Be³⁺ in an anisotropic trap: a lower bound from the local energy, built term by term

An electron moves at distance r from a charge 4 fixed at the origin, and at distance ρ from the z axis. A harmonic trap centred on the origin has frequency 150 along z and 50 across. E is the ground-state energy. In atomic units
  H = −∇²/2 + V, with V = −4/r + 1250ρ² + 11250z².
A large variational calculation gives E ≈ 84.2639 (computed). The task is to prove a lower bound without a basis set.

The configurations are 0 ≤ ρ ≤ r, and V = −4/r + 11250r² − 10000ρ². The lowest state is unique and has no nodes, so it is a function of r and ρ. With Δ = ∇²,
  |∇r|² = 1, |∇ρ|² = 1, ∇r·∇ρ = ρ/r, Δr = 2/r, Δρ = 1/ρ.

The local energy of φ = exp(−S) is
  W = Hφ/φ = V + ΔS/2 − |∇S|²/2.
For any state ψ of this form, integration by parts gives ⟨ψ|H − W|ψ⟩ = ∫|∇ψ − ψ∇φ/φ|²/2 ≥ 0, so E ≥ inf W (Barta's inequality). Here S must be finite inside the region. It may have cusps, but no kink across a surface, which would add a delta function to W. W is concave in the coefficients of S, so optimizing them is a convex problem with one constraint for each configuration, and only a few constraints are active. Adding a multiple of f to S changes W at the rate Δf/2 − ∇S·∇f. It can raise the best bound by at most its coefficient times the sum of these rates, weighted by the active constraints' Lagrange multipliers. Limits are for ε → 0⁺. Where W diverges, the constraint is that its leading coefficient is not negative, and the rates are those of that coefficient. The rates use the printed coefficients. Multipliers and optimized values are only computed. The multipliers add up to 1, apart from those where W diverges, and negligible ones are left out. “Proved” means that W ≥ the bound, with its denominators cleared, was verified rigorously for all configurations by Bernstein subdivision. Proved bounds are rounded down, and the gaps and their percentages come from the bounds and E as printed.

Start with S = αr, for which
  W = (α − 4)/r − α²/2 + 11250r² − 10000ρ².
With α = 8, E ≥ 19 is proved, which leaves a gap of 65 to the computed E.
At the optimum, the active constraint is:
  (1) r = 0.12, ρ = 0.12 (perpendicular to the axis): W = −α²/2 + 25α/3 − 46/3, multiplier 1
Constraint (1) lies on r = ρ, where
  W = (α − 4)/ρ − α²/2 + 1250ρ².

Each new term comes from a scan of simple ones, with constants sized from the variational wave function. Every candidate in turn is added, with all the coefficients roughly optimized, and one is picked by how much of the gap it closes, with a penalty for a long Δf. The other candidates shown are sampled afterwards, favouring those that gain, but leaving out any that beat it or nearly tie. Pairs of the candidates shown are tried too, though some may be skipped. A pair is kept only if it looks clearly better than those tried that include the term picked and have no tiny coefficient. The search also tries dropping a term that it added earlier, or changing any constant in it. These tries are reported only when they are adopted.

Round 1. About 70 candidates are tried for a term βf, including these:
  f = ln(0.01 + r² − ρ²), Δf = 2/(0.01 + r² − ρ²) − 4r²/(0.01 + r² − ρ²)² + 4ρ²/(0.01 + r² − ρ²)².
  f = r², Δf = 6.
  f = r² − ρ², Δf = 2.
  f = (r² − ρ²)/(0.3 + r), Δf = 2/(0.3 + r) − 6r/(0.3 + r)² + 6ρ²/(r(0.3 + r)²) + 2r²/(0.3 + r)³ − 2ρ²/(0.3 + r)³.
With all the coefficients optimized again:
  f | rate at (1) | best β | bound
  ln(0.01 + r² − ρ²) | 100 | 0.36 | 47
  r² | 1.1 | 19 | 38
  r² − ρ² | 1 | 40 | 59
  (r² − ρ²)/(0.3 + r) | 2.4 | 13 | 51
Keep r² − ρ², so that S = αr + β(r² − ρ²).
With β = 40 and α = 8, E ≥ 58 is proved, which leaves a gap of 26.
At the optimum, the active constraints are:
  (1) r = 0.115, ρ = 0.115 (perpendicular to the axis): W = −α²/2 + 200α/23 + β − 13433/736, multiplier 0.53
  (2) r = 0.077, ρ = 0.004 (at 3° to the axis): multiplier 0.47

Round 2. About 70 candidates are tried for a term γf, including these:
  f = r².
  f = ρ⁶/r⁵, Δf = 36ρ⁴/r⁵ − 40ρ⁶/r⁷.
  f = ln(0.05 + ρ²), Δf = 80/(1 + 20ρ²)².
  f = ρ⁴/r², Δf = 16ρ²/r² − 14ρ⁴/r⁴.
  f = ρ²/(0.05 + ρ²), Δf = −80(20ρ² − 1)/(1 + 20ρ²)³.
  f = ρ⁴/(0.05 + r)⁴, Δf = 16ρ²/(0.05 + r)⁴ − 40ρ⁴/(r(0.05 + r)⁵) + 20ρ⁴/(0.05 + r)⁶.
With all the coefficients optimized again:
  f | rates at (1), (2) | weighted sum | best γ | bound
  r² | 1.2, 0.82 | 1.0 | 21 | 78.1
  ρ⁶/r⁵ | −25, 0.0017 | −13 | −0.071 | 59.8
  ln(0.05 + ρ²) | −4.1, 40 | 17 | 1.0 | 74.8
  ρ⁴/r² | −0.84, 0.022 | −0.43 | −0.89 | 59.3
  ρ²/(0.05 + ρ²) | −8.5, 40 | 14 | 1.0 | 69.1
  ρ⁴/(0.05 + r)⁴ | −39, 0.49 | −20 | −0.044 | 59.7
Keep r², so that S = αr + β(r² − ρ²) + γr².
With γ = 20.5, β = 41 and α = 4, E ≥ 78 is proved, which leaves a gap of 6.3.
At the optimum, the active constraints are:
  (1) r = 0.068, ρ = 0 (along the axis): multiplier 0.59
  (2) r = 0.2, ρ = 0.2 (perpendicular to the axis): W = −α²/2 − 2αγ/5 − 2γ²/25 + 5α + β + 3γ + 30, multiplier 0.41
  (3) r = ε, ρ = 0 (at the origin, along the axis): εW → α − 4, multiplier 1.5
Constraint (1) lies on ρ = 0, where
  W = (α − 4)/r + β + 3γ + 11250r² − (α + 2βr + 2γr)²/2.

Round 3. About 70 candidates are tried for a term δf, including these:
  f = ρ³/(0.3 + r)², Δf = 9ρ/(0.3 + r)² − 16ρ³/(r(0.3 + r)³) + 6ρ³/(0.3 + r)⁴.
  f = ln(0.05 + r), Δf = 2/(r(0.05 + r)) − 1/(0.05 + r)².
  f = rρ²/(0.05 + r), Δf = 4r/(0.05 + r) + 6ρ²/(r(0.05 + r)) − 8ρ²/(0.05 + r)² + 2rρ²/(0.05 + r)³.
  f = (r² − ρ²)/(0.02 + r²), Δf = 2/(0.02 + r²) − 14r²/(0.02 + r²)² + 14ρ²/(0.02 + r²)² + 8r⁴/(0.02 + r²)³ − 8r²ρ²/(0.02 + r²)³.
With all the coefficients optimized again:
  f | rates at (1), (2), (3) | weighted sum | best δ | bound
  ρ³/(0.3 + r)² | 0, −2.9, 0 | −1.2 | −4.7 | 80.7
  ln(0.05 + r) | −16, −37, 20 | 5.4 | no gain (meaning under about 1% of what is left to gain)
  rρ²/(0.05 + r) | 1.15, −2.34, 0 | −0.28 | −10 | 79.4
  (r² − ρ²)/(0.02 + r²) | −63, 17, 0 | −30 | −0.17 | 82.4
Keep (r² − ρ²)/(0.02 + r²), so that S = αr + β(r² − ρ²) + γr² + δ(r² − ρ²)/(0.02 + r²).
With δ = −0.17, γ = 19.8, β = 48.3 and α = 4, E ≥ 82.32 is proved, which leaves a gap of 1.9.
At the optimum, the active constraints are:
  (1) r = 0.139, ρ = 0.139 (perpendicular to the axis): multiplier 0.75
  (2) r = 0.14, ρ = 0 (along the axis): multiplier 0.15
  (3) r = 0.047, ρ = 0 (along the axis): multiplier 0.1
  (4) r = ε, ρ = 0 (at the origin, along the axis): εW → α − 4, multiplier 2.9

Round 4. About 70 candidates are tried for a term ηf, including these:
  f = ρ⁶/r⁵.
  f = (r² − ρ²)²/r², Δf = −2 + 16ρ²/r² − 14ρ⁴/r⁴.
  f = ρ²/(0.02 + r²), Δf = 4/(0.02 + r²) − 14ρ²/(0.02 + r²)² + 8r²ρ²/(0.02 + r²)³.
  f = (r² − ρ²)/(1/200 + r²), Δf = 2/(1/200 + r²) − 14r²/(1/200 + r²)² + 14ρ²/(1/200 + r²)² + 8r⁴/(1/200 + r²)³ − 8r²ρ²/(1/200 + r²)³.
  f = ρ³/(0.1 + r)², Δf = 9ρ/(0.1 + r)² − 16ρ³/(r(0.1 + r)³) + 6ρ³/(0.1 + r)⁴.
  f = ρ²/(0.05 + r²), Δf = 4/(0.05 + r²) − 14ρ²/(0.05 + r²)² + 8r²ρ²/(0.05 + r²)³.
With all the coefficients optimized again:
  f | rates at (1), (2), (3), (4) | weighted sum | best η | bound
  ρ⁶/r⁵ | −24, 0, 0, 0 | −18 | −0.032 | 82.72
  (r² − ρ²)²/r² | 0, −7.3, −1.9, 0 | −1.3 | −0.63 | 83.00
  ρ²/(0.02 + r²) | −46, 51, 90, 0 | −18 | −0.012 | 82.48
  (r² − ρ²)/(1/200 + r²) | 41.1, −135, −195, 0 | −8.9 | no gain
  ρ³/(0.1 + r)² | −3.8, 0, 0, 0 | −2.9 | −0.87 | 83.63
  ρ²/(0.05 + r²) | −22, 29, 38, 0 | −8.4 | −0.14 | 82.91
Keep ρ³/(0.1 + r)², so that S = αr + β(r² − ρ²) + γr² + δ(r² − ρ²)/(0.02 + r²) + ηρ³/(0.1 + r)².
With η = −0.9, δ = −0.22, γ = 22.2, β = 46.6 and α = 4, E ≥ 83.6 is proved, which leaves a gap of 0.66.

In all, S = 4r + 46.6(r² − ρ²) + 22.2r² − 0.22(r² − ρ²)/(0.02 + r²) − 0.9ρ³/(0.1 + r)²
gives E ≥ 83.6. The gap is 1.0% of the first one. Optimized, all the terms give 83.63, and leaving out one that was added earlier would give:
  without r² − ρ²: 62
  without r²: 64.9
  without (r² − ρ²)/(0.02 + r²): 79.2